A sum of squares for the XY model in a field on an open chain of three sites

Each site has a spin ½ with Pauli matrices X, Y, Z, and a string is a product of these. Enclose the lowest eigenvalue E₀ of
  (a) H = −X₁X₂ + X₂X₃ − 2Y₁Y₂ + Y₂Y₃ − 3Z₁ − 2Z₂ − Z₃
  (b) H = −4X₁X₂ − 4X₂X₃ − 2Y₁Y₂ − 2Y₂Y₃ − 3X₁ − 2X₂ − 3X₃
  (c) H = −X₁X₂ − X₂X₃ − 2Y₁Y₂ − 2Y₂Y₃ − 5X₁ − 5X₂ − 5X₃

Bounds are rounded outwards (lower ones down, upper ones up). Unless stated otherwise, percentages come from the rounded numbers as printed.

(a) Giving each term its own lowest eigenvalue, E₀ ≥ −11. The aim is to write the energy as a constant plus squares A†A, whose means cannot be negative. In A†A, two strings with real coefficients leave a cross term only if they commute, and a relative factor i reverses that. Take
  A₁ = 1 − 3X₁X₂ − 2Z₂ − 3iY₁X₂
    A₁†A₁ = 23 − 6X₁X₂ − 4Z₂ − 18Z₁ − 12Y₁Y₂
  A₂ = 1 + Y₂Y₃ − Z₂ − iY₂X₃
    A₂†A₂ = 4 + 2Y₂Y₃ − 2Z₂ − 2Z₃ + 2X₂X₃
Let W = A₁†A₁ + 3A₂†A₂, and compare it with the energy term by term:
operator | coefficient in W | in 6H
X₁X₂ | −6 | −6
X₂X₃ | 3·2 = 6 | 6
Y₁Y₂ | −12 | −12
Y₂Y₃ | 3·2 = 6 | 6
Z₁ | −18 | −18
Z₂ | −4 + 3·(−2) = −10 | −12
Z₃ | 3·(−2) = −6 | −6
1 | 23 + 3·4 = 35 | 0
So 6H = W − 35 − 2Z₂. As ⟨W⟩ ≥ 0 and no string's mean exceeds 1 in size, E₀ ≥ (−35 − 2)/6 = −37/6 ≥ −6.1667.

For an upper bound, take the state (unnormalized, with Z = 1 on ↑):
  7|↑↑↑⟩ − |↓↓↑⟩ on sites 1, 2 and 3, with ⟨Z₁⟩ = ⟨Z₂⟩ = 24/25, ⟨Z₃⟩ = 1, ⟨X₁X₂⟩ = −7/25, ⟨Y₁Y₂⟩ = 7/25, ⟨X₂X₃⟩ = ⟨Y₂Y₃⟩ = 0
This gives ⟨H⟩ = 7/25 − 2·(7/25) − 3·(24/25) − 2·(24/25) − 1 = −6.08.

Hence −6.1667 ≤ E₀ ≤ −6.08, a gap of 1.4% of the trial energy's depth below the spectrum's mean (at 0). Numerically (uncertified) E₀ ≈ −6.1052, so the lower bound has 71% of the slack. Of the unrounded lower bound's slack in the ground state, in shares rounded to add up, the squares in turn hold 69%, 19%, and the leftover terms 12%.

(b) Term by term, E₀ ≥ −20. H is unchanged by the site permutation (1 3). Average the ground state over the group that this generates, and write ≃ between operators that then have equal means. Then H ≃ −8X₁X₂ − 4Y₁Y₂ − 6X₁ − 2X₂. Take
  A₁ = 8X₁X₂ − X₁ − 3X₂ + 2Z₁Z₂ − 4X₁X₃
    A₁² = 94 − 16X₂ − 48X₁ − 32Y₁Y₂ − 64X₂X₃ + 6X₁X₂ + 8X₃ + 24X₁X₂X₃ ≃ 94 − 16X₂ − 40X₁ − 32Y₁Y₂ − 58X₁X₂ + 24X₁X₂X₃
Let W = A₁²:
operator | in W | in 8H
X₁X₂ | −58 | −64
Y₁Y₂ | −32 | −32
X₁ | −40 | −48
X₂ | −16 | −16
X₁X₂X₃ | 24 | 0
1 | 94 | 0
So 8H ≃ W − 94 − 6X₁X₂ − 8X₁ − 24X₁X₂X₃. Thus E₀ ≥ (−94 − 6 − 8 − 24)/8 = −33/2 = −16.5.

For an upper bound, take the state:
  3|↑↑↑⟩ + 4|↑↑↓⟩ + 5|↑↓↑⟩ + 4|↑↓↓⟩ + 4|↓↑↑⟩ + 5|↓↑↓⟩ + 4|↓↓↑⟩ + 3|↓↓↓⟩ on sites 1, 2 and 3, with ⟨X₁⟩ = ⟨X₃⟩ = ⟨X₁X₂⟩ = ⟨X₂X₃⟩ = 32/33, ⟨X₂⟩ = 31/33, ⟨Y₁Y₂⟩ = ⟨Y₂Y₃⟩ = 8/33
This gives ⟨H⟩ = −4·(32/33) − 4·(32/33) − 2·(8/33) − 2·(8/33) − 3·(32/33) − 2·(31/33) − 3·(32/33) = −542/33 ≤ −16.4242.

Hence −16.5 ≤ E₀ ≤ −16.4242, a gap of 0.46% of the trial energy's depth below the spectrum's mean (at 0). Numerically E₀ ≈ −16.4405, so the lower bound has 78% of the slack.

(c) Term by term, E₀ ≥ −21. Average as before. Then H ≃ −2X₁X₂ − 4Y₁Y₂ − 10X₁ − 5X₂. Take
  A₁ = 9 − 2X₁X₂ − 2Y₂Y₃ − 2X₂ − 5X₃
    A₁² = 118 − 36X₁X₂ − 36Y₂Y₃ − 36X₂ − 90X₃ + 8X₁ + 20X₁X₂X₃ + 20X₂X₃ ≃ 118 − 16X₁X₂ − 36Y₁Y₂ − 36X₂ − 82X₁ + 20X₁X₂X₃
Let W = A₁²:
operator | in W | in 9H
X₁X₂ | −16 | −18
Y₁Y₂ | −36 | −36
X₁ | −82 | −90
X₂ | −36 | −45
X₁X₂X₃ | 20 | 0
1 | 118 | 0
So 9H ≃ W − 118 − 2X₁X₂ − 8X₁ − 9X₂ − 20X₁X₂X₃. Thus E₀ ≥ (−118 − 2 − 8 − 9 − 20)/9 = −157/9 ≥ −17.4445.

For an upper bound, take the state:
  4|↑↑↑⟩ + 5|↑↑↓⟩ + 6|↑↓↑⟩ + 5|↑↓↓⟩ + 5|↓↑↑⟩ + 6|↓↑↓⟩ + 5|↓↓↑⟩ + 4|↓↓↓⟩ on sites 1, 2 and 3, with ⟨X₁⟩ = ⟨X₃⟩ = ⟨X₁X₂⟩ = ⟨X₂X₃⟩ = 50/51, ⟨X₂⟩ = 49/51, ⟨Y₁Y₂⟩ = ⟨Y₂Y₃⟩ = 10/51
This gives ⟨H⟩ = −50/51 − 50/51 − 2·(10/51) − 2·(10/51) − 5·(50/51) − 5·(49/51) − 5·(50/51) = −295/17 ≤ −17.3529.

Hence −17.4445 ≤ E₀ ≤ −17.3529, a gap of 0.53% of the trial energy's depth below the spectrum's mean (at 0). Numerically E₀ ≈ −17.3631, so the lower bound has 89% of the slack.